A lower bound worked in full for tricarbon monoxide (CCCO), (4e, 4o)

The model geometry is linear, with these bond lengths in Å: C1–C2 1.28; C2–C3 1.30; C3–O 1.15. H is the Coulomb Hamiltonian of 4 electrons in the 4 natural orbitals of a ¹A₁ CASSCF/cc-pVDZ solution, with 11 inner orbitals (9 a₁, 1 b₁, 1 b₂) kept full.

Orbitals (C2v labels; main atomic weights):
1 (b₁), 2 (b₂): π(C3–O); O 2p 75%, C3 2p 18%
3 (b₁), 4 (b₂): π*(C2–C3, C3–O); C3 2p 54%, O 2p 21%, non-valence 13%

With E_pq = Σ_σ a†_pσ a_qσ, and leaving out the constant energy of the nuclei and inner orbitals, H = Σ h_pq E_pq + ½ Σ (pq|rs)(E_pq E_rs − δ_qr E_ps). The integrals below, rounded to whole millihartrees (mEh), define this finite model, whose lower bounds say nothing about the continuum. Those not related to them by permutation symmetry are zero.
h₁₁ = −2404, h₂₂ = −2404, h₃₃ = −1644, h₄₄ = −1644, h₁₃ = −465, h₂₄ = −465
(11|11) = 633, (22|22) = 633, (33|33) = 555, (44|44) = 555, (11|22) = 578, (11|33) = 562, (11|44) = 522, (22|33) = 522, (22|44) = 562, (33|44) = 513
(12|12) = 27, (13|13) = 170, (14|14) = 15, (23|23) = 15, (24|24) = 170, (34|34) = 21
(11|13) = 170, (11|24) = 148, (12|14) = 11, (12|23) = 11, (12|34) = 20, (13|22) = 148, (13|24) = 139, (13|33) = 107, (13|44) = 96, (14|23) = 15, (14|34) = 5, (22|24) = 170, (23|34) = 5, (24|33) = 96, (24|44) = 107

Enclose its lowest singlet energy E by a trial state and a certificate short enough to check.

Energy bounds are rounded outwards (lower ones down, upper ones up), and floors on eigenvalues and the certificate's constant are rounded down. Gaps come from the printed energies.

The determinant Φ with occupations |2200⟩ has E₀ = 2h₁₁ + 2h₂₂ + (11|11) + (22|22) + 4(11|22) − 2(12|12) = −6092. These orthogonal functions have its spin:
E₃₁E₄₂Φ, with squared norm 4 and coupling to Φ 4(13|24) − 2(14|23) = 526
E₃₁²Φ/2, with coupling to Φ (13|13) = 170, lies −2h₁₁ + 2h₃₃ − (11|11) + (33|33) − 4(11|22) + 4(22|33) + 2(12|12) − 2(23|23) = 1242 above it
E₄₂²Φ/2, with coupling to Φ (24|24) = 170
E₃₁²E₄₂²Φ/4, with coupling to Φ 0
On Φ and these, H − E₀ has the lower triangle [0; 526, 6224; 170, 516, 1242; 170, 516, 0, 1242; 0, 526, 170, 170, 2636]. The coefficients 1, −0.07, −0.11, −0.11, 0.03 give E ≤ −6092 − 74.074/1.0447 ≤ −6162.90. Full CI, which is numerically exact, gives E ≤ −6165.278, so the correlation energy E₀ − E is 73.278 mEh.

On 4 electrons, H is a sum over pairs of K = (h + h′)/3 + v, where h and h′ act on the pair's two electrons and v is their repulsion. A singlet has on average 3 singlet and 3 triplet pairs. Each costs at least K's lowest eigenvalue for its spin (the D condition). The normalized pair 11 has 2×(−2404)/3 + 633 = −969.7, and 12 has (−2404 − 2404)/3 + 578 ± 27. Here are K's blocks, as rounded lower triangles, each with a floor on its eigenvalues that was proved by exact elimination.
Singlet 11, 13, 22, 24, 33, 44: [−969.7; 21.2, −617.3; 27.0, 15.6, −969.7; 15.6, 35.0, 21.2, −617.3; 170.0, −67.9, 15.0, 7.1, −541.0; 15.0, 7.1, 170.0, −67.9, 21.0, −541.0] ≥ −1048.4
Singlet 12, 14, 23, 34: [−997.7; 4.0, −812.3; 4.0, 159.0, −812.3; 154.0, −54.0, −54.0, −562.0] ≥ −1048.8
Triplet 12, 14, 23, 34: [−1051.7; −18.0, −842.3; 18.0, −119.0, −842.3; 124.0, −64.0, 64.0, −604.0] ≥ −1083.8
Triplet 13, 24: [−957.3; 5.0, −957.3] ≥ −962.4
So E ≥ −3×1048.8 − 3×1083.8 = −6397.8, a gap of 317% of the correlation energy.

Holes give the Q condition. The full shell has the Fock elements F₁₁ = −2404 + 633 + 2×578 − 27 + 2×562 − 170 + 2×522 − 15 = 1341, F₂₂ = −2404 + 633 + 2×578 − 27 + 2×522 − 15 + 2×562 − 170 = 1341, F₃₃ = −1644 + 555 + 2×562 − 170 + 2×522 − 15 + 2×513 − 21 = 1899, F₄₄ = −1644 + 555 + 2×522 − 15 + 2×562 − 170 + 2×513 − 21 = 1899, F₁₃ = 284 and F₂₄ = 284, and the energy tr(h + F) = −1616. Its 4 holes have −F for h and the same repulsion, and form 3 singlet and 3 triplet pairs.
Singlet 11, 13, 22, 24, 33, 44: [−261.0; 106.5, −348.0; 27.0, 15.6, −261.0; 15.6, 35.0, 106.5, −348.0; 170.0, 17.4, 15.0, 7.1, −711.0; 15.0, 7.1, 170.0, 17.4, 21.0, −711.0] ≥ −781.6
Singlet 12, 14, 23, 34: [−289.0; 64.3, −543.0; 64.3, 159.0, −543.0; 154.0, 6.3, 6.3, −732.0] ≥ −781.2
Triplet 12, 14, 23, 34: [−343.0; 42.3, −573.0; −42.3, −119.0, −573.0; 124.0, −3.7, 3.7, −774.0] ≥ −808.4
Triplet 13, 24: [−688.0; 5.0, −688.0] ≥ −693.0
So E ≥ −1616 − 3×781.6 − 3×808.4 = −6386.0, a gap of 301%.

Subtracting squares first does better. Let γ_pq = ⟨E_pq⟩ and Γ_pq,rs = Σ_στ ⟨a†_pσ a†_qτ a_sτ a_rσ⟩ = Γ_qp,sr = Γ_rs,pq in a real state, so that ⟨H⟩ = Σ h_pq γ_pq + ½ Σ (pr|qs) Γ_pq,rs. ‖B‖² is ⟨B†B⟩ summed over any spin components, and P†_pq = a†_p↑a†_q↓ + a†_q↑a†_p↓ (one term if p = q).
s₁ = ‖E₂₄ + 0.66E₁₃ + 0.22E₃₁ + 0.21E₄₂‖² = 0.0484γ₁₁ + 0.0441γ₂₂ + 0.4356γ₃₃ + γ₄₄ + 0.484Γ₁₃,₃₁ + 1.0441Γ₂₄,₄₂ + 0.2904Γ₁₁,₃₃ + 0.7172Γ₁₂,₃₄ + 1.4124Γ₁₄,₃₂ + 0.42Γ₂₂,₄₄
s₂ = ‖E₄₃ + 0.98E₂₃ + 0.65E₂₁ + 0.34E₁₂‖² = 0.4225γ₁₁ + 0.1156γ₂₂ + 1.9604γ₃₃ + 1.274γ₁₃ + 0.5381Γ₁₂,₂₁ + 0.9604Γ₂₃,₃₂ + Γ₃₄,₄₃ + 0.442Γ₁₁,₂₂ + 1.274Γ₁₂,₂₃ + 0.6664Γ₁₃,₂₂ + 0.68Γ₁₃,₂₄ + 1.3Γ₁₄,₂₃ + 1.96Γ₂₃,₃₄
s₃ = ‖P†₂₂ + 0.15P†₂₄ + 0.12P†₄₄‖² = 1.0594 − 1.0225γ₂₂ − 0.0369γ₄₄ − 0.336γ₂₄ + 0.5Γ₂₂,₂₂ + 0.0225Γ₂₄,₂₄ + 0.0225Γ₂₄,₄₂ + 0.0072Γ₄₄,₄₄ + 0.3Γ₂₂,₂₄ + 0.12Γ₂₂,₄₄ + 0.036Γ₂₄,₄₄
s₄ = ‖P†₁₂ + 0.14P†₁₄ + 0.11P†₃₄‖² = 2.0634 − 1.0196γ₁₁ − γ₂₂ − 0.0121γ₃₃ − 0.0317γ₄₄ − 0.0308γ₁₃ − 0.28γ₂₄ + Γ₁₂,₁₂ + Γ₁₂,₂₁ + 0.0196Γ₁₄,₁₄ + 0.0196Γ₁₄,₄₁ + 0.0121Γ₃₄,₃₄ + 0.0121Γ₃₄,₄₃ + 0.28Γ₁₂,₁₄ + 0.22Γ₁₂,₃₄ + 0.28Γ₁₂,₄₁ + 0.22Γ₁₂,₄₃ + 0.0308Γ₁₄,₃₄ + 0.0308Γ₁₄,₄₃
s₅ = ‖P†₁₁ + 0.13P†₁₃ + 0.12P†₃₃ + 0.07P†₂₄‖² = 1.058 − 1.0169γ₁₁ − 0.0049γ₂₂ − 0.0313γ₃₃ − 0.0049γ₄₄ − 0.2912γ₁₃ + 0.5Γ₁₁,₁₁ + 0.0169Γ₁₃,₁₃ + 0.0169Γ₁₃,₃₁ + 0.0049Γ₂₄,₂₄ + 0.0049Γ₂₄,₄₂ + 0.0072Γ₃₃,₃₃ + 0.26Γ₁₁,₁₃ + 0.14Γ₁₁,₂₄ + 0.12Γ₁₁,₃₃ + 0.0182Γ₁₃,₂₄ + 0.0312Γ₁₃,₃₃ + 0.0182Γ₁₃,₄₂ + 0.0168Γ₂₄,₃₃
s₆ = ‖E₁₃ − 0.31E₄₄ + 0.13E₃₁ + 0.13E₄₂‖² = 0.0169γ₁₁ + 0.0169γ₂₂ + γ₃₃ + 0.0961γ₄₄ − 0.0806γ₂₄ + 1.0169Γ₁₃,₃₁ + 0.0169Γ₂₄,₄₂ + 0.0961Γ₄₄,₄₄ + 0.26Γ₁₁,₃₃ + 0.26Γ₁₂,₃₄ + 0.0338Γ₁₄,₃₂ − 0.7006Γ₁₄,₃₄ − 0.0806Γ₂₄,₄₄
s₇ = ‖E₂₃ − 0.81E₂₁ − 0.41E₄₃ − 0.11E₁₂‖² = 0.6561γ₁₁ + 0.0121γ₂₂ + 1.1681γ₃₃ − 1.62γ₁₃ + 0.6682Γ₁₂,₂₁ + Γ₂₃,₃₂ + 0.1681Γ₃₄,₄₃ + 0.1782Γ₁₁,₂₂ − 1.62Γ₁₂,₂₃ − 0.22Γ₁₃,₂₂ + 0.0902Γ₁₃,₂₄ + 0.6642Γ₁₄,₂₃ − 0.82Γ₂₃,₃₄
s₈ = ‖E₁₄ + 0.21E₂₃‖² = 0.0441γ₃₃ + γ₄₄ + Γ₁₄,₄₁ + 0.0441Γ₂₃,₃₂ + 0.42Γ₁₃,₄₂
s₉ = ‖E₂₄ + 0.14E₃₁ + 0.12E₄₂ + 0.03E₁₁‖² = 0.0205γ₁₁ + 0.0144γ₂₂ + γ₄₄ + 0.0009Γ₁₁,₁₁ + 0.0196Γ₁₃,₃₁ + 1.0144Γ₂₄,₄₂ + 0.0084Γ₁₁,₁₃ + 0.0672Γ₁₂,₁₄ + 0.28Γ₁₂,₃₄ + 0.0336Γ₁₄,₃₂ + 0.24Γ₂₂,₄₄

In ⟨H⟩ − 250s₁ − 46s₂ − 248.1s₃ − 75.8s₄ − 179s₅ − 174s₆ − 18s₇ − 88.1s₈ − 73s₉, these coefficients change:
constant: −1.0594×248.1 − 2.0634×75.8 − 1.058×179 ≥ −608.63
γ₁₁: −2404 − 0.0484×250 − 0.4225×46 + 1.0196×75.8 + 1.0169×179 − 0.0169×174 − 0.6561×18 − 0.0205×73 ≈ −2192.47
γ₂₂: −2404 − 0.0441×250 − 0.1156×46 + 1.0225×248.1 + 75.8 + 0.0049×179 − 0.0169×174 − 0.0121×18 − 0.0144×73 ≈ −2094.19
γ₃₃: −1644 − 0.4356×250 − 1.9604×46 + 0.0121×75.8 + 0.0313×179 − 174 − 1.1681×18 − 0.0441×88.1 ≈ −2035.47
γ₄₄: −1644 − 250 + 0.0369×248.1 + 0.0317×75.8 + 0.0049×179 − 0.0961×174 − 88.1 − 73 ≈ −2059.39
γ₁₃: −930 − 1.274×46 + 0.0308×75.8 + 0.2912×179 + 1.62×18 ≈ −904.98
γ₂₄: −930 + 0.336×248.1 + 0.28×75.8 + 0.0806×174 = −811.39
Γ₁₁,₁₁: 316.5 − 0.5×179 − 0.0009×73 ≈ 226.93
Γ₁₂,₁₂: 578 − 75.8 = 502.2
Γ₁₂,₂₁: 27 − 0.5381×46 − 75.8 − 0.6682×18 ≈ −85.58
Γ₁₃,₁₃: 562 − 0.0169×179 ≈ 558.97
Γ₁₃,₃₁: 170 − 0.484×250 − 0.0169×179 − 1.0169×174 − 0.0196×73 ≈ −132.4
Γ₁₄,₁₄: 522 − 0.0196×75.8 ≈ 520.51
Γ₁₄,₄₁: 15 − 0.0196×75.8 − 88.1 ≈ −74.59
Γ₂₂,₂₂: 316.5 − 0.5×248.1 = 192.45
Γ₂₃,₃₂: 15 − 0.9604×46 − 18 − 0.0441×88.1 ≈ −51.06
Γ₂₄,₂₄: 562 − 0.0225×248.1 − 0.0049×179 ≈ 555.54
Γ₂₄,₄₂: 170 − 1.0441×250 − 0.0225×248.1 − 0.0049×179 − 0.0169×174 − 1.0144×73 ≈ −174.48
Γ₃₃,₃₃: 277.5 − 0.0072×179 ≈ 276.21
Γ₃₄,₃₄: 513 − 0.0121×75.8 ≈ 512.08
Γ₃₄,₄₃: 21 − 46 − 0.0121×75.8 − 0.1681×18 ≈ −28.94
Γ₄₄,₄₄: 277.5 − 0.0072×248.1 − 0.0961×174 ≈ 258.99
Γ₁₁,₁₃: 340 − 0.26×179 − 0.0084×73 ≈ 292.85
Γ₁₁,₂₂: 27 − 0.442×46 − 0.1782×18 ≈ 3.46
Γ₁₁,₂₄: 22 − 0.14×179 = −3.06
Γ₁₁,₃₃: 170 − 0.2904×250 − 0.12×179 − 0.26×174 = 30.68
Γ₁₂,₁₄: 296 − 0.28×75.8 − 0.0672×73 ≈ 269.87
Γ₁₂,₂₃: 22 − 1.274×46 + 1.62×18 ≈ −7.44
Γ₁₂,₃₄: 278 − 0.7172×250 − 0.22×75.8 − 0.26×174 − 0.28×73 ≈ 16.34
Γ₁₂,₄₁: 22 − 0.28×75.8 ≈ 0.78
Γ₁₂,₄₃: 30 − 0.22×75.8 ≈ 13.32
Γ₁₃,₂₂: 22 − 0.6664×46 + 0.22×18 ≈ −4.69
Γ₁₃,₂₄: 40 − 0.68×46 − 0.0182×179 − 0.0902×18 ≈ 3.84
Γ₁₃,₃₃: 214 − 0.0312×179 ≈ 208.42
Γ₁₃,₄₂: 30 − 0.0182×179 − 0.42×88.1 ≈ −10.26
Γ₁₄,₂₃: 40 − 1.3×46 − 0.6642×18 ≈ −31.76
Γ₁₄,₃₂: 278 − 1.4124×250 − 0.0338×174 − 0.0336×73 ≈ −83.43
Γ₁₄,₃₄: 192 − 0.0308×75.8 + 0.7006×174 ≈ 311.57
Γ₁₄,₄₃: 10 − 0.0308×75.8 ≈ 7.67
Γ₂₂,₂₄: 340 − 0.3×248.1 = 265.57
Γ₂₂,₄₄: 170 − 0.42×250 − 0.12×248.1 − 0.24×73 ≈ 17.71
Γ₂₃,₃₄: 10 − 1.96×46 + 0.82×18 = −65.4
Γ₂₄,₃₃: 10 − 0.0168×179 ≈ 6.99
Γ₂₄,₄₄: 214 − 0.036×248.1 + 0.0806×174 ≈ 219.09
Sharing each, unrounded, among its equal moments gives new integrals, and a new K.
Singlet 11, 13, 22, 24, 33, 44: [−1007.78; −6.23, −982.74; 3.46, −3.32, −1011.23; −2.16, −3.21, −3.46, −1003.46; 30.68, −65.94, 15.00, 4.94, −804.56; 15.00, 7.07, 17.71, −36.32, 21.00, −854.94] ≥ −1014.00
Singlet 12, 14, 23, 34: [−1012.27; 0.09, −971.36; −6.55, −57.59, −905.62; 14.83, 8.79, −71.93, −881.81] ≥ −1014.01
Triplet 12, 14, 23, 34: [−841.11; −0.68, −822.19; −0.89, 25.84, −803.49; 1.51, 1.12, 6.53, −823.93] ≥ −841.39
Triplet 13, 24: [−717.94; 7.05, −654.51] ≥ −718.72
So E ≥ −608.63 − 3×1014.01 − 3×841.39 = −6174.83, a gap of 13%, and with the short trial state −6174.83 ≤ E ≤ −6162.90.

What each square buys, with the weights optimized afresh each time:
square | E ≥ with those up to it | E ≥ with all but it
s₁ | −6270.6 | −6324.5
s₂ | −6265.9 | −6234.0
s₃ | −6222.1 | −6235.7
s₄ | −6218.0 | −6218.6
s₅ | −6196.9 | −6217.2
s₆ | −6192.3 | −6196.4
s₇ | −6183.7 | −6192.2
s₈ | −6179.2 | −6183.7
s₉ | −6174.7 | −6179.2

A semidefinite program over all squares of aa, a†a† and a†a (DQG) certifies −6167.080 (a gap of 2.5%, in 0.08 s). Adding T1 and T2′, the sums of two squares of cubic operators whose three-electron terms cancel, gives −6165.793 (a gap of 0.70%, in 0.2 s).